A lower bound from overlapping impurity models for an open chain of 16 sites in the Hubbard model

The 16 sites have one orbital each, and the 15 bonds are 1–2–…–16. The Hamiltonian is H = −t Σ hᵢⱼ + U Σ nᵢ↑nᵢ↓, where hᵢⱼ = Σσ (c†ᵢσ cⱼσ + h.c.) hops along a bond. Here t = 1 and U = 2, so energies are in units of t.

We bound E₀, the lowest energy of this finite lattice model with 16 electrons, by writing H as small impurity models plus free electrons.

Bounds are rounded outwards (lower ones down, upper ones up). Gaps and their percentages come from the printed numbers.

The one-electron levels are ±1.966, ±1.865, ±1.700, ±1.478, ±1.205, ±0.891, ±0.547 and ±0.185, so 16 free electrons close a shell below a gap of 0.370. The best determinant found, which breaks spin symmetry with |n↑ − n↓| up to 0.54, gives −11.865 and a matrix-product state of bond dimension 320 gives E₀ ≤ −12.966. The difference, 1.101, serves as the correlation energy.

Let P be the spin-summed density matrix of free electrons at a temperature τ. For τ = 0.5, the best of seven tried for single sites, the chemical potential is 0.00 and the occupations, each rounded from its full value, are 1.96, 1.95, 1.94, 1.90, 1.84, 1.71, 1.50, 1.18, 0.82, 0.50, 0.29, 0.16, 0.10, 0.06, 0.05 and 0.04. In P, site i is tied to just one other orbital, its bath fᵢ ∝ Σ Pᵢⱼcⱼ over j ≠ i. Since 2n↑n↓ = (n − 1)² + (n − 1), we take from H, for each site, the two-orbital piece (nᵢ − 1)² − vΣσ(c†ᵢσfᵢσ + h.c.), with fᵢ normalized. What remains has no interaction, and the lowest energies of all the parts add up to a lower bound, although the fᵢ overlap. A piece's lowest energy is 0.5 − √(0.25 + 4v²). Below, fᵢ is row i of 100P, rounded and without its smallest entries, for the first of the equivalent sites; v is tuned; and the slack is the piece's mean in the symmetry-averaged trial state less its bound.

sites | fᵢ ∝ | v | energy ≥ | slack
1, 16 | 65c₂ − 12c₄ + 3c₆ | 0.32 | −0.3122 | 0.059
2, 15 | 65c₁ + 54c₃ − 9c₅ | 0.62 | −0.8371 | 0.052
3, 14 | 56c₄ + 54c₂ − 10c₆ | 0.39 | −0.4265 | 0.102
4, 13 | 56c₃ + 56c₅ − 12c₁ − 9c₇ | 0.5 | −0.6181 | 0.072
5, 12 | 56c₄ + 56c₆ − 9c₂ − 9c₈ | 0.45 | −0.5296 | 0.097
6, 11 | 56c₅ + 56c₇ − 10c₃ − 9c₉ + 3c₁ | 0.49 | −0.6002 | 0.080
7, 10 | 56c₆ + 56c₈ − 9c₄ − 9c₁₀ | 0.49 | −0.6002 | 0.094
8, 9 | 56c₇ + 56c₉ − 9c₅ − 9c₁₁ | 0.49 | −0.6002 | 0.091

The 16 pieces add up to at least −9.0482. H's one-body matrix less theirs has eigenvalues e = ±0.8368, ±0.7418, ±0.5567, ±0.3644, ±0.1953, ±0.0613, ±0.0044 and ±0.0001, and the remainder is Σ e(n − 1) over those orbitals. With 16 electrons Σ e(n − 1) is at least −5.522, so E₀ ≥ −5.522 − 9.0482 = −14.5702. The 16 pieces' slacks add up to 1.294, which is 81% of the 1.6042 between this and the upper bound. The pieces take so much hopping that the gap at the Fermi level shrinks from 0.370 to almost nothing in the remainder.

With P unrounded, τ sets how far the baths reach. A piece can also be a bond with its baths (orthogonalized to it and each other), any one-body terms and tuned shares of U. Each bound is found and verified in about 0.07 s for sites and 0.4 s for bonds, and gaps are shares of the correlation energy.

τ | neighbours' share of Σ Pᵢⱼ², i ≠ j | E₀ ≥ from 16 sites | gap | E₀ ≥ from 15 bonds | gap
0.1 | 87% | −15.532 | 233% | −14.127 | 105%
0.2 | 91% | −15.053 | 190% | −14.027 | 96%
0.3 | 94% | −14.764 | 163% | −13.830 | 78%
0.5 | 97% | −14.580 | 147% | −13.557 | 54%
0.7 | 99% | −14.637 | 152% | −13.483 | 47%
1 | 99.6% | −14.792 | 166% | −13.561 | 54%
2 | >99.9% | −15.017 | 186% | −13.687 | 65%

At τ = 0.7, the 14 connected triples with their baths (up to six orbitals, 11 s) give E₀ ≥ −13.245, a gap of 25%. Without baths, the bounds and gaps are −19.676 (609%) for sites, −17.506 (412%) for bonds, −14.721 (159%) for triples and −13.642 (61%) for connected sets of four. At best, −13.245 ≤ E₀ ≤ −12.966. At other U, the best of those temperatures give:

U | best determinant | E₀ ≤ | τ | E₀ ≥ from sites | gap | τ | E₀ ≥ from bonds | gap
0.5 | −17.675 | −17.755 | 0.2 | −18.084 | 411% | 0.1 | −17.875 | 150%
1 | −15.675 | −15.993 | 0.3 | −16.783 | 248% | 0.5 | −16.315 | 101%
4 | −7.063 | −8.818 | 2 | −11.066 | 128% | 1 | −9.410 | 34%
8 | −3.695 | −5.037 | 2 | −6.947 | 142% | 2 | −5.456 | 31%